Bound states of a waveguide dead end with one lead

A B
↓ ·

The lettered columns are 1 and 3 wide, and the row is 1 high. The arrow continues its row or column to infinity. With hard walls, bound the eigenvalues λₙ of −∇² below the continuum.

Bounds are rounded outwards (lower ones down, upper ones up). Gaps and percentages come from the printed numbers.

The lead is 1 wide, so the continuum's edge is π² = 9.869604. Cutting off the lead and separating these pieces, with Neumann conditions on all sides that aren't entirely wall, can only lower any level that lies below the edge:

piece | size | hard on | levels/π²
A | 1×1 | left, top | (1/2)² + (1/2)² = 1/2; too high: (1/2)² + (3/2)² = 5/2
B | 3×1 | right, bottom, top | too high: (1/6)² + 1 = 37/36

With one value below 1, at most one level lies there. Hard walls around AB give 17/16, too high to show binding.

Cut each lead off. A hard wall at the cut raises the levels. A Robin wall with the coefficient κ = √(t − ε), where t is that lead's threshold, can only lower any level that lies below the energy ε. With ε at the edge, finite elements (Lehmann–Goerisch from below, Ritz from above) bracket the count:

lead kept, in widths | Robin levels ≥ | hard levels ≤ | count | time
0 | 8.231, 11.01 | 10.49 | 0 to 1 | 0.3 s
1/2 | 8.892, 10.94 | 9.708, 11.31 | 1 | 0.3 s
3/2 | 9.116, 10.68 | 9.249, 11.03 | 1 | 0.3 s

Putting ε at the level gives the lower bound below, and trial tails that decay at the rate κ give the upper one. Binding is the edge minus the upper bound.

n | κ | lower | upper | binding/edge | gap/binding
1 | 0.8331 | 9.17509 | 9.17525 | 7.04% | 0.023%

So exactly one level lies below the edge.